Boundary terms in a cluster bound for the Hubbard model on the square lattice at n = 1

Spin-½ electrons move on an infinite two-dimensional lattice. The bond vectors, in the lattice basis, are (1,0), (0,1). Each site has four bonds.

  H = −Σ_bonds t T_ij + Σ_sites (U/2) q_i²,

with T_ij = Σ_σ (c†_iσ c_jσ + h.c.) and q_i = n_i − 1. Here t = 1 and U = 10. There is n = 1 electron per site, and e is the ground-state energy per site.

Take the cluster 01 02 10 11 12 21, with sites numbered 1 to 6 in that order. Sites are named by position, so 10 is the site at (1,0). Which equalities between the means of equivalent operators raise its lower bound on e most, once the weights of H's own terms are optimized?

Bounds are rounded outwards (lower ones down, upper ones up). Gaps and percentages come from the printed numbers.

Averaging a ground state over the lattice's symmetries keeps its energy and gives equivalent terms equal means. So if a cluster operator h has the same total coefficient, for each type of term, as one cell of H, then e = ⟨h⟩, which is at least the lowest level λ of h over all sectors of particle number and Sᶻ. Particle–hole symmetry makes a chemical potential unnecessary. A cluster's means refer to the lowest state of h, or to a mixture if there are several. The cluster has the bonds 12 14 25 34 45 46. Equal weights give
  h = −(1/3)(T_12 + T_14 + T_25 + T_34 + T_45 + T_46) + (5/6)(q_1² + q_2² + q_3² + q_4² + q_5² + q_6²),
and e ≥ −0.8667. The largest sector has 400 states. Some of the means that should agree are (uncertified)
  q_1² 0.116, q_2² 0.141, q_3² 0.080, q_4² 0.207;
  T_12 0.835, T_14 0.558, T_34 0.836.
The optimized weights round to
  h = −0.18(T_12 + T_25)/2 − 1.02(T_14 + T_45)/2 − 0.8(T_34 + T_46)/2 + 0.86(q_1² + q_5²)/2 + 0.12 q_2² + 0.22(q_3² + q_6²)/2 + 3.8 q_4².
With 0, 1, 2, … electrons the lowest levels are about 5.00, 0.97, 0.11, −0.24, −0.44, −0.57, −0.647, −0.57, −0.44, −0.24, 0.11, 0.97, 5.00. The proved minimum gives e ≥ −0.6470.

Upper bounds come from trial states. Uncorrelated sites, filled at random so as to minimize just the on-site terms, have energy 0. A Hartree–Fock state in a doubled cell (local spins up to 0.46, hardly any net spin) gives e ≤ −0.3816. Separate strips holding 7/8 of the bonds, in matrix-product states of bond dimension 120, give e ≤ −0.3868. A gap is the distance from a lower bound to −0.3868, relative to the energy 0.3868 gained over the uncorrelated sites.

If operators F and G are equivalent in the lattice, a multiple of F − G may be added to h, and the best one forces ⟨F⟩ = ⟨G⟩. Below, operators are averaged over the permutations generated by (1 5)(3 6). We write S_i for the spin at i, X_ij = Σ_σ (c†_iσ c_jσ + h.c.)(n_i,−σ − ½), Y_ij = Σ_σ (c†_iσ c_jσ + h.c.)(n_i,−σ − n_j,−σ)², S_ij = ½ c†_i σ c_j + h.c. (σ being the Pauli matrices) and R_kij = c†_k↑ c†_k↓ (c_i↓ c_j↑ + c_j↓ c_i↑) + h.c. For the five types of operator whose means disagree most, among simple ones on up to three orbitals, imposing just the most violated relation gives
  S_2·S_15 − S_4·S_36, with mean 0.331: e ≥ −0.6201;
  Y_12 − Y_34, with mean 0.112: e ≥ −0.6200;
  X_15 − X_42, with mean 0.086: e ≥ −0.6152;
  S_3·S_4 − S_1·S_2, with mean 0.084: e ≥ −0.6412;
  S_3·S_6 − S_2·S_4, with mean 0.078: e ≥ −0.6395.
Each step below makes such trials and keeps the best, reoptimizing all coefficients. An arrow is a translation, and ~ another symmetry.
step | F | G | their sites | ⟨F⟩, ⟨G⟩ before | both after | lower bound | its rise as a share of the starting gap
1 | X_15 | X_42 | 01 12 ~ 11 02 | 0.105, 0.019 | 0.053 | −0.6152 | 12%
2 | S_2·S_15 | S_4·S_36 | 02 01 12 → 11 10 21 | 0.061, −0.298 | −0.099 | −0.5840 | 12%
3 | S_1·S_24 | S_4·S_13 | 01 02 11 ~ 11 01 10 | −0.072, −0.183 | −0.097 | −0.5743 | 3.7%
4 | S_1·S_4 | S_3·S_4 | 01 11 ~ 10 11 | −0.246, −0.305 | −0.278 | −0.5709 | 1.3%
5 | R_315 | R_136 | 10 01 12 ~ 01 10 21 | 0.026, −0.028 | −0.008 | −0.5680 | 1.1%
6 | S_1·S_24 | S_4·S_36 | 01 02 11 ~ 11 10 21 | −0.071, −0.133 | −0.084 | −0.5653 | 1.0%
7 | S_3·S_6 | S_1·S_5 | 10 21 → 01 12 | 0.196, 0.157 | 0.169 | −0.5639 | 0.5%
8 | S_2·S_15 | S_4·S_15 | 02 01 12 ~ 11 01 12 | −0.084, −0.118 | −0.090 | −0.5629 | 0.4%
9 | q_3² S_4·S_6 | q_4² S_1·S_2 | 10 11 21 ~ 11 01 02 | −0.004, −0.027 | −0.022 | −0.5588 | 1.6%

At step 9 the largest mismatch, 0.062 between X_36 and X_24, would have gained 0.0007, against 0.0041 for the one kept.

Optimizing the weights of H's terms imposes 5 relations and gives −0.6470. Whole families, with P_ij = c†_i↑ c†_i↓ c_j↓ c_j↑ + h.c., add to that:
family | more relations | lower bound | share of that gap closed
+ q_k² S_i·S_j | 18 | −0.5844 | 24%
+ S_k·S_ij | 9 | −0.5928 | 21%
+ X_ij | 6 | −0.6098 | 14%
+ R_kij | 9 | −0.6171 | 11%
+ Y_ij | 2 | −0.6200 | 10%
+ q_i² q_j² | 5 | −0.6217 | 10%
+ P_ij | 5 | −0.6231 | 9.2%
+ S_i·S_j | 5 | −0.6252 | 8.4%
+ q_k² T_ij | 9 | −0.6254 | 8.3%
+ q_k T_ij | 9 | −0.6255 | 8.3%
+ q_i q_j | 5 | −0.6286 | 7.1%
+ the families on up to two orbitals together | 28 | −0.5731 | 28%
+ the families on up to three orbitals together | 82 | −0.5373 | 42%
The first eight families' largest mismatches at the optimized weights are q_3² S_4·S_6 0.008 against q_4² S_1·S_2 −0.036; S_2·S_15 0.065 against S_4·S_36 −0.266; X_15 0.105 against X_42 0.019; R_124 0.089 against R_436 0.059; Y_12 0.575 against Y_34 0.463; q_3² q_6² 0.038 against q_2² q_4² 0.015; P_24 −0.001 against P_36 −0.038; S_3·S_4 −0.254 against S_1·S_2 −0.338.
The last row took 8 s from a warm start, and the nine chosen relations reach 80% of its gain over their starting point.

The gap 0.1505 of the best bound splits among the terms of H by the difference of their uncertified means:
term | coefficient per site | mean in the bound | in the best trial state | part of the gap
q_i² | 5 | 0.110 | 0.067 | −0.215
T_ij | −2 | 0.543 | 0.360 | 0.366

Result: −0.5373 ≤ e ≤ −0.3868, a gap of 39%. The lower bound comes from adding the families on up to three orbitals together, by a separate certificate that is not shown. The best mean-field energy found, −0.3816, is too high by 0.0052 to 0.1557.